# Bounds from the two-particle reduced Hamiltonian: one C–H σ bond and one Ge–C σ bond of methylgermane with its C–Ge bond stretched to 2.75 Å

Methylgermane (CH₆Ge, SMILES C[GeH3]), with its C–Ge bond stretched from 1.96 to 2.75 Å. Bond lengths in Å: C–H4 1.09. We keep 4 electrons in 4 localized RHF/def2-SVP orbitals, and freeze the other 40. Filled in the mean field: 1 = σ(C–H4), 2 = σ(C–Ge). Empty: 3 = σ*(C–Ge), 4 = σ*(C–H4).

H = Σ h_pq E_pq + ½ Σ (pq|rs) (E_pq E_rs − δ_qr E_ps), where E_pq = a†_p↑ a_q↑ + a†_p↓ a_q↓. It is defined by these rounded integrals, in units of 10 millihartree, with h_pq = h_qp and (pq|rs) = (qp|rs) = (rs|pq). Any others are zero.
h11 = −202, h22 = −147, h33 = −118, h44 = −115, h12 = −8, h13 = −2, h14 = −12, h23 = −29, h24 = −4, h34 = −4
(11|11) = 70, (11|22) = 34, (11|33) = 33, (11|44) = 63, (22|22) = 43, (22|33) = 39, (22|44) = 34, (33|33) = 39, (33|44) = 34, (44|44) = 63
(12|12) = 2, (13|13) = 2, (14|14) = 15, (23|23) = 12, (24|24) = 1, (34|34) = 2
(11|23) = 13, (11|24) = 2, (11|34) = 1, (22|12) = 2, (22|13) = 2, (22|14) = 6, (22|23) = 5, (33|12) = 1, (33|13) = 1, (33|14) = 7, (33|23) = 5, (44|13) = −1, (44|14) = −1, (44|23) = 13, (44|24) = 2
(12|13) = 2, (12|14) = 1, (12|23) = 1, (12|24) = 1, (12|34) = 1, (13|14) = 1, (13|24) = 1, (13|34) = 1, (14|23) = 4, (14|24) = −1, (14|34) = −1, (24|34) = 1

Proved bounds are rounded outwards, and the gaps between them come from the printed numbers. Means, estimates and other approximate numbers below are rounded one at a time, so a list of them can miss its exact total in the last digit, and one that shows as zero may just be small. The bounds and gains that are used to compare choices come from unrounded coefficients, so a proof with rounded ones can differ from them. Choices that are combined are tuned again together, so their gains do not simply add.

The aim is to bound the lowest energy E of 4 electrons from below, with a proof that diagonalizes only a two-particle matrix.

## A trial state

H is small enough to diagonalize numerically, so we use the ground state and its energy to choose a short trial state, allowing up to nine configurations and 36 determinants in all. For an upper bound, mix these configurations, where |2200⟩ means a†_1↑ a†_1↓ a†_2↑ a†_2↓ acting on the vacuum, and so on:
φ1 = |2200⟩
φ2 = |2020⟩
φ3 = |0202⟩
φ4 = |↑↑↓↓⟩ − 2|↑↓↑↓⟩ + |↑↓↓↑⟩ + |↓↑↑↓⟩ − 2|↓↑↓↑⟩ + |↓↓↑↑⟩
φ5 = |0022⟩
The determinant |2200⟩ has the energy −2·202 − 2·147 + 70 + 43 + 4·34 − 2·2 = −453. By the Slater–Condon rules, the lower triangle of ⟨φi|H + 453|φj⟩ is
φ1: 0
φ2: 12, 50
φ3: 15, 0, 169
φ4: 24, 18, 18, 1446
φ5: 0, 15, 12, 24, 221
Take ψ = 100 φ1 − 22 φ2 − 9 φ3 − φ4 + 2 φ5. Then ⟨ψ|H + 453|ψ⟩ = −45113 and ⟨ψ|ψ⟩ = 10581, so E ≤ −453 − 45113/10581 ≤ −457.26.

## Putting every pair in the lowest pair state

Each of N particles belongs to N − 1 pairs, so H is the sum over all pairs of M/(N − 1), where M = h(1) + h(2) + (N − 1) v(1, 2) is Coleman's reduced Hamiltonian for two particles, and v is the repulsion. If M's lowest eigenvalue is m, then M − m is a sum of projectors on pair states, each of which contributes the square of an operator that removes a pair. There are N(N − 1)/2 pairs, so E ≥ N m/2.

Write s12 for the singlet pair state of orbitals 1 and 2, t12 for their triplets, and so on. The diagonal of M is 2 h_pp + (N − 1)(pp|pp) for s_pp, and h_pp + h_qq + (N − 1)((pp|qq) ± (pq|pq)) for s_pq and t_pq. All eigenvalues below include the off-diagonal elements too, and were bounded in exact arithmetic.

With N = 4 electrons, the diagonal is
s11 −194, s12 −241, s13 −215, s14 −83, s22 −165, s23 −112, s24 −157, s33 −119, s34 −125, s44 −41
t12 −253, t13 −227, t14 −173, t23 −184, t24 −163, t34 −137
Its lowest singlet and triplet eigenvalues are at least −251.95 and −254.19, so E ≥ −2·254.19 = −508.38.

The same can be done with the 4 holes. The completely filled state has the energy −69. Holes repel each other as electrons do, and their one-particle matrix is minus the Fock matrix of that state, h′_pq = −h_pq − Σ_r (2 (pq|rr) − (pr|rq)):
h′11 = −109, h′22 = −95, h′33 = −117, h′44 = −192, h′12 = 3, h′13 = −1, h′14 = −11, h′23 = −30, h′24 = −1, h′34 = 3

With N = 4 holes, the diagonal is
s11 −8, s12 −96, s13 −121, s14 −67, s22 −61, s23 −59, s24 −182, s33 −117, s34 −201, s44 −195
t12 −108, t13 −133, t14 −157, t23 −131, t24 −188, t34 −213
Its lowest singlet and triplet eigenvalues are at least −209.96 and −215.31, so E ≥ −69 − 2·215.31 = −499.62.

Holes do better, so go on with holes. The bound is still about 42.4 below the upper bound.

## Limits on how the pairs can be distributed

From now on let s12 and t12 also stand for the mean numbers of hole pairs in those states, and n1 for the mean number of holes in orbital 1. Counting pairs gives 3 n1 = 2 s11 + Σ_q (s1q + t1q), over q ≠ 1. The bound lets all 6 pairs sit in one state, which fermions can't do. None of these quantities can be negative:
- 3 − Σ s, summed over all singlet states, which is half the excess of the total spin squared over its least value.
- 1 − n_p + s_pp, 2 − n_p − n_q + 2 s_pq and 6 − 3 n_p − 3 n_q + 2 t_pq, from squaring the operators that add a pair of holes (the D condition).
- n_p − 2 s_pp, n_p + s_pq − t_pq and 3 n_p − 3 s_pq − t_pq, from squaring the operators that flip a spin in p, or move a particle from p to q without or with a spin matrix (the G condition).
Subtracting any positive multiples of them from H only lowers it, and changes only the diagonal of M and a constant. Subtracting x s_pq or x t_pq lowers that element by 3x, and subtracting x n_p lowers each element by x for each of its particles in p.

Optimizing all 45 quantities together shows that they could raise the bound to about −472.48 (computed, not proved), and we look for a short proof that comes close to that. We add a few quantities at a time, and stop when the rest would close little of the gap to the upper bound.

## Round 1

The bound so far would be reached by about these numbers of pairs, after sharing out any under 0.1 among the rest:
t24 = 0.22, t34 = 5.78
They imply n ≈ (0.00, 0.07, 1.93, 2.00), against (0.02, 0.09, 1.91, 1.98) in ψ. By itself a quantity can help only if it is negative for these numbers, and it can be used most heavily if it is nearly zero in ψ. Each table has a selection of the quantities not yet subtracted. Of those that are clearly negative, it has up to seven that are most negative compared with their effect on M, and any with Σ s. Of those that are clearly positive, it has the one that is smallest in ψ. The last column is what each quantity would add alone, with the best multiples (computed, not proved).

| quantity | for these numbers | in ψ | gain |
| --- | --- | --- | --- |
| 3 − Σ s | 3.00 | 0.00 | 0.0 |
| 1 − n3 + s33 | −0.93 | 0.05 | 5.3 |
| 1 − n4 + s44 | −1.00 | 0.01 | 3.0 |
| 2 − n2 − n4 + 2 s24 | −0.07 | 0.02 | 0.2 |
| n2 + s24 − t24 | −0.15 | 0.00 | 0.5 |
| 2 − n3 − n4 + 2 s34 | −1.93 | 0.00 | 2.3 |
| n3 + s34 − t34 | −3.85 | 0.02 | 4.5 |
| n4 + s34 − t34 | −3.78 | 0.09 | 4.2 |

Optimizing these together, and leaving out those that add little, leads us to subtract
4.2(3 − Σ s) + 14.1(1 − n3 + s33) + (2 − n2 − n4 + 2 s24) + 3.5(n3 + s34 − t34)

This leaves the constant 28.7 to pay, and the diagonal of M becomes
s11 4.6, s12 −82.4, s13 −97.8, s14 −53.4, s22 −46.4, s23 −34.8, s24 −173.4, s33 −125.5, s34 −187.3, s44 −180.4
t12 −107, t13 −122.4, t14 −156, t23 −119.4, t24 −186, t34 −190.9
Its lowest singlet and triplet eigenvalues are at least −195.68 and −195.67, so E ≥ −69 − 2·195.68 − 28.7 = −489.06.

## Round 2

The bound so far would be reached by about these numbers of pairs, after sharing out any under 0.1 among the rest:
s24 = 0.47, s34 = 1.02, s44 = 1.47, t24 = 0.97, t34 = 2.07
They imply n ≈ (0.00, 0.48, 1.03, 2.49).

| quantity | for these numbers | in ψ | gain |
| --- | --- | --- | --- |
| n4 − 2 s44 | −0.45 | 0.00 | 0.5 |
| 2 − n1 − n4 + 2 s14 | −0.49 | 0.00 | 4.1 |
| 6 − 3 n1 − 3 n4 + 2 t14 | −1.47 | 0.00 | 6.0 |
| 6 − 3 n2 − 3 n3 + 2 t23 | 1.47 | 0.00 | 0.0 |
| 6 − 3 n2 − 3 n4 + 2 t24 | −0.97 | 0.05 | 2.0 |
| 3 n2 − 3 s24 − t24 | −0.94 | 0.00 | 10.8 |
| 6 − 3 n3 − 3 n4 + 2 t34 | −0.42 | 0.00 | 0.8 |
| 3 n3 − 3 s34 − t34 | −2.04 | 0.05 | 13.2 |

Optimizing these together with the ones subtracted earlier, and leaving out those that add little, leads us to subtract, in all,
3.4(6 − 3 n1 − 3 n4 + 2 t14) + 3.8(3 n2 − 3 s24 − t24) + 7.4(n3 + s34 − t34) + 6.3(3 n3 − 3 s34 − t34)

This leaves the constant 20.4 to pay, and the diagonal of M becomes
s11 12.4, s12 −97.2, s13 −137.1, s14 −46.6, s22 −83.8, s23 −96.7, s24 −149, s33 −169.6, s34 −182.6, s44 −174.6
t12 −109.2, t13 −149.1, t14 −157, t23 −168.7, t24 −177.8, t34 −188
Its lowest singlet and triplet eigenvalues are at least −191.76 and −191.73, so E ≥ −69 − 2·191.76 − 20.4 = −472.92.

## Where the slack is

As we saw, all the quantities together give about −472.48. They only change the diagonal of M. The full D, Q and G conditions, whose squares also mix different orbitals, would give about −457.56 with the same limit on the spin (both computed, not proved).

The lower bound is at most 15.66 below the upper bound. Evaluating each nonnegative part in ψ shows where that slack lies.

| part | slack |
| --- | --- |
| 3.4(6 − 3 n1 − 3 n4 + 2 t14) | 0.00 |
| 3.8(3 n2 − 3 s24 − t24) | 0.02 |
| 7.4(n3 + s34 − t34) | 0.13 |
| 6.3(3 n3 − 3 s34 − t34) | 0.29 |
| the pairs above the lowest eigenvalue of M | 15.22 |

## Result

So −472.92 ≤ E ≤ −457.26 is proved for this Hamiltonian. The window is 15.66 wide (about 157 millihartree). Diagonalizing in floating point gives E ≈ −457.46, which isn't part of the proof.